Two-dimensional BN¹¹⁺ at a bond length of 0.15: finding a lower bound with a short, complete proof

An electron moves in the xz plane around two fixed nuclei on the z axis: A, of charge 7, at z = −0.075, and B, of charge 5, at z = 0.075. Its distances are a from A and b from B. E is the ground-state energy. In atomic units, without the constant Coulomb energy between A and B,
  H = −∇²/2 + V, with V = −7/a − 5/b.
A large variational calculation gives E ≈ −141.0455 (computed), and the continuum starts at 0. The task is to prove a lower bound without a basis set.

Use the elliptic coordinates λ = 20(a + b)/3 and μ = 20(a − b)/3, and let p = λ² − μ², so that λ ≥ 1, −1 ≤ μ ≤ 1 and V = 80μ/(3p) − 160λ/p. The lowest state is unique and has no nodes, so it is a function of λ and μ. With Δ = ∇²,
  |∇λ|² = 1600(λ² − 1)/(9p), |∇μ|² = 1600(1 − μ²)/(9p), ∇λ·∇μ = 0, Δλ = 1600λ/(9p), Δμ = −1600μ/(9p).

The local energy of φ = exp(−S) is
  W = Hφ/φ = V + ΔS/2 − |∇S|²/2.
For any state ψ of this form, integration by parts gives ⟨ψ|H − W|ψ⟩ = ∫|∇ψ − ψ∇φ/φ|²/2 ≥ 0, so E ≥ inf W (Barta's inequality). Here S must be finite inside the region. It may have cusps, but no kink across a line, which would add a delta function to W. To be checked by hand, the proof must be short, so allow at most 15 terms in the numerator of W minus a constant, as one fraction in λ and μ. Limits are for ε → 0⁺. Proved bounds are rounded outwards.

A beam search adds simple terms to S one at a time, within that limit, with constants sized from the variational calculation. At each step it keeps up to three forms of S, judged by their gap to the computed E and the length of the numerator, and in all it tries about 80. The steps below retrace the start of the winning form, and show in hindsight that all but the last fall short of the final bound. Each new term is compared with others that are picked afterwards, from those that do clearly worse, or from the best few of those that are too long for the search.

Start with S = αλ + βμ, for which
  W = −800α²(λ² − 1)/(9p) − 800β²(1 − μ²)/(9p) + 160(5α − 9)λ/(9p) + 80(3 − 10β)μ/(9p).
A search over simple configurations finds a few that bound inf W from above.
  At λ = 1, μ = ε − 1 (at A), εW tends to C₁ = 400α/9 + 400β/9 − 280/3, which must not be negative.
  At λ = 1, μ = 1 − ε (at B), εW tends to C₂ = 400α/9 − 400β/9 − 200/3, which must not be negative.
  At λ = 1/ε + 1, μ = 1 (far away, on the axis, on the side of B), W tends to W₁ = −800α²/9.
So inf W ≤ W₁ + 3C₁ + 3C₂ = −800α²/9 + 800α/3 − 480 = −280 − 200(2α − 3)²/9. Whatever the coefficients, that is at most −280.

Some candidates for a term γf, with all the coefficients optimized (computed):
  f | terms in the numerator | best γ | inf W
  μ² | 7 | −0.31 | −155
  ln(1 + μ²) | 13 | −0.56 | −160
  ln(3 + λ² − μ²) | 22 | 0.93 | −179
  μ²/(1 + μ²) | 21 | −0.81 | −190
  μ⁶ | 11 | −0.076 | −203
  μ⁴ | 10 | −0.14 | −183
Another candidate within the limit, ln(4 − μ), does better at this step. But the winning form has f = μ², for which Δf = 3200(1 − 2μ²)/(9p), so that S = αλ + βμ + γμ² and
  W = 1600γ(1 − μ²)/(9p) − 800α²(λ² − 1)/(9p) + 160(5α − 9)λ/(9p) + 80(3 − 10β)μ/(9p) − 1600γμ²/(9p) − 800(1 − μ²)(β + 2γμ)²/(9p).
A search over simple configurations finds a few that bound inf W from above.
  At λ = 1, μ = −0.75 (between A and B, 0.019 from A), W is W₁ = −800β²/9 + 800βγ/3 − 200γ² + 12800α/63 + 3200β/21 − 3200γ/63 − 2880/7.
  At λ = 2, μ = −1 (on the axis, 0.075 from A), W is W₂ = −800α²/9 + 1600α/27 + 800β/27 − 1600γ/27 − 1040/9.
  At λ = 1.5, μ = 1 (on the axis, 0.038 from B), W is W₃ = −800α²/9 + 320α/3 − 640β/9 − 1280γ/9 − 512/3.
So inf W ≤ 391W₁/975 + 108W₂/325 + 4W₃/15 = −18688α²/351 − 12512β²/351 + 12512βγ/117 − 3128γ²/39 + 318464α/2457 + 127744β/2457 − 63872γ/819 − 1019264/4095, which is concave. Whatever the coefficients, that is at most −151.

Some candidates for a term δf, with all the coefficients optimized (computed):
  f | terms in the numerator | best δ | inf W
  μ³ | 9 | −0.067 | −145.7
  λ² | 9 | no gain (meaning under about 1% of what is left to gain)
  λμ | 11 | no gain
  μ⁴ | 10 | 0.043 | −149.9
  1/(2 + μ) | 19 | 0.39 | −147.6
The winning form has f = μ³, for which Δf = 1600(2μ − 3μ³)/(3p), so that S = αλ + βμ + γμ² + δμ³.
The winning form has two more terms, ln(λ) and μ⁴, which raise inf W to about −142.8 (computed). But no short proof is found beyond this step, so stop here.
This step's optimum has α ≈ 1.18, β ≈ 0.438, γ ≈ −0.351 and δ ≈ −0.0673. To leave room to round the coefficients, aim for E ≥ −146.

Round the coefficients to fractions one at a time, optimizing the rest again. Repeat with larger denominators, and keep the shortest proof found. With S = 1.175λ + 0.43μ − 0.36μ² − 0.07μ³,
  p(V + 146) = 146λ² − 160λ + 80μ/3 − 146μ²
  pΔS/2 = 940λ/9 − 64 − 680μ/9 + 128μ² + 56μ³
  p|∇S|²/2 = 2209(λ² − 1)/18 + 800(1 − μ²)(0.43 − 0.72μ − 0.21μ²)²/9
The variables separate, as p(W + 146) = F + G with
  F = 2209/18 − 500λ/9 + 419λ²/18
  G = −64 − 440μ/9 − 18μ² + 56μ³ − 800(1 − μ²)(0.43 − 0.72μ − 0.21μ²)²/9
Numerically, F is lowest near λ = 1.19, at 89.57, and G near μ = −0.82, at −89.40. As p > 0, it is enough to prove F ≥ 89.5 and G ≥ −89.5.
Clearing the denominators of F,
  N = 18(F − 89.5) = 598 − 1000λ + 419λ²
Put λ = 1 + w, with w ≥ 0. Then
  N = 17 − 162w + 419w²
    Its terms come closest to cancelling near w = 0.2, so try simple squares, including some that are small there, and choose among them by linear programming:
    = 33(1 − 5w)²/2 + 1/2 + 3w + 13w²/2
Clearing the denominators of G,
  M = 450(89.5 + G) = 4079 + 2768μ − 14216μ² − 11664μ³ + 11748μ⁴ + 12096μ⁵ + 1764μ⁶
Put μ = 2v − 1, with 0 ≤ v ≤ 1. Then
  M = 175 − 1776v − 12944v² + 216192v³ − 356352v⁴ + 48384v⁵ + 112896v⁶
    Its terms come closest to cancelling near v = 0.86, so try simple squares, including some that are small there, and choose among them by linear programming:
    = 3(3 + 34v + 14v²)(6 − 67v + 70v²)²/2 + 374v²(3 − 4v²)² + 2v³(1 − v)²(1816 + 1955v) + (1 − v)⁴(51 + 220v + 404v²)/4 + 1/4 + 2v + v⁴/4 + v⁵ + v⁶
In the final forms, every term is a product of squares and of factors that are nonnegative in the allowed ranges, so W ≥ −146 everywhere, and E ≥ −146.